Borromean windows of AABC and its parts, in two-Yukawa wells

Particles move in the three-dimensional continuum at zero total momentum, with H = Σkᵢpᵢ² + gΣxᵢⱼ v(rᵢⱼ), p = −i∇ and v(r) = 2.5 exp(−2r)/r − exp(−r)/r. Here k = ħ²/2m is 1/2 for A, 1 for B and 1/2 for C, and x is 0.53 for AA, 1 for AB, 0.67 for AC and 0 for BC. Like particles are bosons. For AAB, AAC, ABC and AABC, numbered as written, bound the critical g above which H has negative spectrum. Which can be bound while none of their parts is?

Bounds are rounded outwards (lower ones down, upper ones up), which can only narrow a proved window. The table's ratios come from the printed bounds, and are also rounded outwards.

Counting nodes at zero energy shows that p² + gv first binds at g₀ ∈ [7.5426, 7.5427]. So a pair binds at g₀(kᵢ + kⱼ)/x, which is in [14.231, 14.232] for AA, [11.313, 11.315] for AB and [11.257, 11.258] for AC.
If the kinetic energy T is at least Σaᵢⱼpᵢⱼ², with each pᵢⱼ conjugate to rᵢⱼ, then H ≥ 0 for g ≤ g₀ min(a/x). The naive shares (kᵢ + kⱼ)/(number of bodies − 1) drop each pair's overall motion, and Hall and Post's (kᵢ + kⱼ)(mᵢ + mⱼ)/Σm do not. Better still, take a simplex with squared edges Dᵢⱼ, put (Dⱼₗ − Dᵢₗ)/2Dᵢⱼ of each spectator's pₗ into pᵢⱼ, match T whenever pᵢ = −pⱼ and the rest vanish, and tune D until a is nearly proportional to x. Shares and their equations are exact rationals, used unrounded, and decimals of a/x are rounded down. In the other direction, a trial state has negative energy above g = ⟨T⟩/⟨−Σxv⟩.

AAB. For AA and AB, the naive a/x = (0.9433, 3/4) gives 5.656, and Hall and Post's (1.509, 9/10) gives 6.788. Edges D₁₂ = 11 and D₁₃ = 12 give p₁₂ = (p₁ − p₂)/2 and p₁₃ = (p₁ − p₃)/2 + (1/24)p₂. Matching needs
a₁₂ + (121/288) a₁₃ = 1
(1/4) a₁₂ + (745/576) a₁₃ = 3/2
so T = (764/1369) p₁₂² + (1440/1369) (p₁₃² + p₂₃²). Now a/x ≥ (1.052, 1.051), and nothing binds up to 7.927.

AAC. For AA and AC, the naive a/x = (0.9433, 0.7462) gives 5.628, and Hall and Post's (1.257, 0.9950) gives 7.504. Edges D₁₂ = 22 and D₁₃ = 20 give p₁₂ = (p₁ − p₂)/2 and p₁₃ = (p₁ − p₃)/2 − (1/20)p₂. Matching needs
a₁₂ + (121/200) a₁₃ = 1
(1/4) a₁₂ + (481/400) a₁₃ = 1
so T = (478/841) p₁₂² + (600/841) (p₁₃² + p₂₃²). Now a/x ≥ (1.072, 1.064), and nothing binds up to 8.025.

ABC. For AB and AC, the naive a/x = (3/4, 0.7462) gives 5.628, and Hall and Post's (9/10, 1.194) gives 6.788. Edges D₁₂ = 41, D₁₃ = 26 and D₂₃ = 53 give p₁₂ = (p₁ − p₂)/2 + (27/82)p₃, p₁₃ = (p₁ − p₃)/2 + (3/13)p₂ and p₂₃ = (p₂ − p₃)/2 − (15/106)p₁. Matching needs
a₁₂ + 0.0725 a₁₃ + 0.4115 a₂₃ ≈ 1.5
0.0291 a₁₂ + a₁₃ + 0.1285 a₂₃ ≈ 1
0.6877 a₁₂ + 0.5340 a₁₃ + a₂₃ ≈ 1.5
so T ≈ 1.428 p₁₂² + 0.9575 p₁₃² + 0.006790 p₂₃². Now a/x ≥ (1.427, 1.429), and nothing binds up to 10.763.

AABC. For AA, AB and AC, the naive a/x = (0.6289, 1/2, 0.4975) gives 3.752, and Hall and Post's (1.078, 9/14, 0.8528) gives 4.848. Edges D₁₂ = 49, D₁₃ = 67, D₁₄ = 53 and D₃₄ = 83 give p₁₂ = (p₁ − p₂)/2, p₁₃ = (p₁ − p₃)/2 + (9/67)p₂ + (15/67)p₄, p₁₄ = (p₁ − p₄)/2 + (2/53)p₂ + (8/53)p₃ and p₃₄ = (p₃ − p₄)/2 − (7/83)(p₁ + p₂). Matching needs
a₁₂ + 0.2674 a₁₃ + 0.4274 a₁₄ ≈ 1
(1/4) a₁₂ + 1.4024 a₁₃ + 0.1347 a₁₄ + 0.3415 a₃₄ ≈ 1.5
(1/4) a₁₂ + 0.0843 a₁₃ + 1.2892 a₁₄ + 0.1728 a₃₄ ≈ 1
1.0480 a₁₃ + 0.8475 a₁₄ + a₃₄ ≈ 1.5
so T ≈ 0.4892 p₁₂² + 0.9203 (p₁₃² + p₂₃²) + 0.6192 (p₁₄² + p₂₄²) + 0.01071 p₃₄². Now a/x ≥ (0.9230, 0.9203, 0.9242), and nothing binds up to 6.941.

Sums of correlated Gaussians (their number and time in brackets) give upper bounds. A cluster also has negative spectrum once any part of it does, which gives the better upper bound 11.258 for ABC (from AC). The last column is the critical g relative to the g at which one of the cluster's pairs first binds, so it is at most 1.
cluster | critical g ≥ | ≤, small basis | ≤, large basis | ratio
AAB | 7.927 | 9.864 (8, 0.1 s) | 9.660 (32, 0.8 s) | [0.700, 0.854]
AAC | 8.025 | 9.982 (8, 0.1 s) | 9.774 (32, 1.1 s) | [0.712, 0.869]
ABC | 10.763 | 11.924 (8, 0.07 s) | 11.303 (32, 0.9 s) | [0.956, 1.000]
AABC | 6.941 | 9.137 (10, 0.3 s) | 8.869 (48, 5.3 s) | [0.616, 0.788]
AAB is bound with no bound part for 9.660 < g ≤ 11.313. AAC is bound with no bound part for 9.774 < g ≤ 11.257. For ABC no window below the pair's 11.257 is proved. AABC has negative spectrum before any pair does, but AAB is only excluded up to 7.927, so which of them binds first is undecided.